The saturation field of the spin-3/2 XXZ bond-alternating chain with biquadratic exchange

Each cell n ∈ ℤ has spins aₙ and bₙ of length 3/2 (ħ = 1), and

H = H₀ − h Sᶻ_total, with H₀ = Σₙ [aˣₙbˣₙ + aʸₙbʸₙ + 2 aᶻₙbᶻₙ + 0.5 (bˣₙaˣₙ₊₁ + bʸₙaʸₙ₊₁) + bᶻₙaᶻₙ₊₁ − 0.2 (aₙ·bₙ)²].

Bracket h_sat, the least h at which the polarized state is a ground state.

Bounds and percentage ranges are rounded outwards (lower ends down, upper ends up). Excesses come from the printed numbers.

The polarized state has ⟨H₀⟩ = 2 × 9/4 + 9/4 − 0.2 × 81/16 = 5.7375 per cell. A magnon (one spin lowered by a step) of momentum k costs an eigenvalue of h + T, where the Hermitian matrix T has

T_aa = −4.05, T_bb = −4.05, T_ab = 1.05 + 0.75 e^(−ik).

With u = cos k, det(h + T) = h² − 8.1h − 1.575u + 14.7375. This is (h − 5.85)(h − 2.25) at k = 0 and (h − 4.35)(h − 3.75) at k = π. Over all k, the largest root in h occurs at k = 0. Below it a magnon lowers the energy, so h_sat ≥ h₁ = 5.85, where det(h + T) = −1.575(u − 1).

N magnons that change H₀ by E prove h_sat ≥ −E/N. A site named twice is lowered twice. On Bloch sums of the magnon pairs a₁a₁, a₁b₁, b₁b₁ and b₁a₂ with momentum 0, H₀ changes by [[−8.7, 1.1√3, −0.6, 0.5√3], [1.1√3, −7.2, 1.1√3, 0], [−0.6, 1.1√3, −8.7, 0.5√3], [0.5√3, 0, 0.5√3, −7.1]], with lowest level at most −11.3848, so h_sat ≥ 5.6924, not yet above h₁. Each row below limits the span from the first magnon to the last, in sites ordered a₁, b₁, a₂, …, which cramps the larger N.

N | greatest span | states | momentum | mean span | h_sat ≥ | above h₁?
2 | 48 | 98 | 0 | 1.5 | 5.9089 | yes
3 | 24 | 650 | 0 | 8.8 | 5.8918 | yes
4 | 12 | 908 | 0 | 7.3 | 5.8875 | yes
5 | 8 | 956 | 0 | 6.1 | 5.7813 | no
6 | 6 | 784 | 0 | 4.8 | 5.5665 | no

The two magnons favour a₁b₁ (20%), a₁a₁ (18%) and b₁b₁ (18%), with the rest spread over other configurations.

From above, H is the sum of the translates of

K = aˣ₁bˣ₁ + aʸ₁bʸ₁ + 2 aᶻ₁bᶻ₁ + (1/2) (bˣ₁aˣ₂ + bʸ₁aʸ₂) + bᶻ₁aᶻ₂ − (1/5) (a₁·b₁)² − h[(1/2) (aᶻ₁ + aᶻ₂) + bᶻ₁],

whose polarized state lies below all its states with 1, 2, 3 and 4 magnons beyond h ≈ 6.273, 6.9691, 6.967 and 5.977 respectively (no larger number needs more than the highest of these), so h_sat ≤ 6.970. Longer runs of sites, and added terms that cancel between translates, give these upper bounds:

best cluster tried of each length | equal shares | best terms added | excess over 5.9089 | time
a₁b₁a₂ | 6.970 | 5.972 | 1.1% | 0.07 s
a₁…b₂ | 7.283 | 5.966 | 0.97% | 0.2 s
a₁…a₃ | 7.481 | 5.948 | 0.66% | 1 s

So 5.9089 ≤ h_sat ≤ 5.948, which exceeds h₁ by 1.0 to 1.7%. The lower bound comes from the row with N = 2 and greatest span 48, and the upper from the row a₁…a₃, by separate certificates that are not printed.

With coupling g on (aₙ·bₙ)², and 2, 3 and 4 magnons kept within spans of only 32, 16 and 10 sites, which can understate or hide their binding:

g | h₁ | reached at | from 2 to 4 magnons | best upper bound on a₁…a₃
−0.1 | 6.3 | k = 0 | not needed | 6.3001
−0.3 | 5.4 | k = 0 | 5.9026 (N = 2) | 5.9298
−0.4 | 4.95 | k = 0 | 6.0032 (N = 3) | 6.0173
−0.6 | 4.05 | k = 0 | 6.5555 (N = 3) | 6.5564
−0.8 | 3.75 | k = π | 7.1347 (N = 3) | 7.1349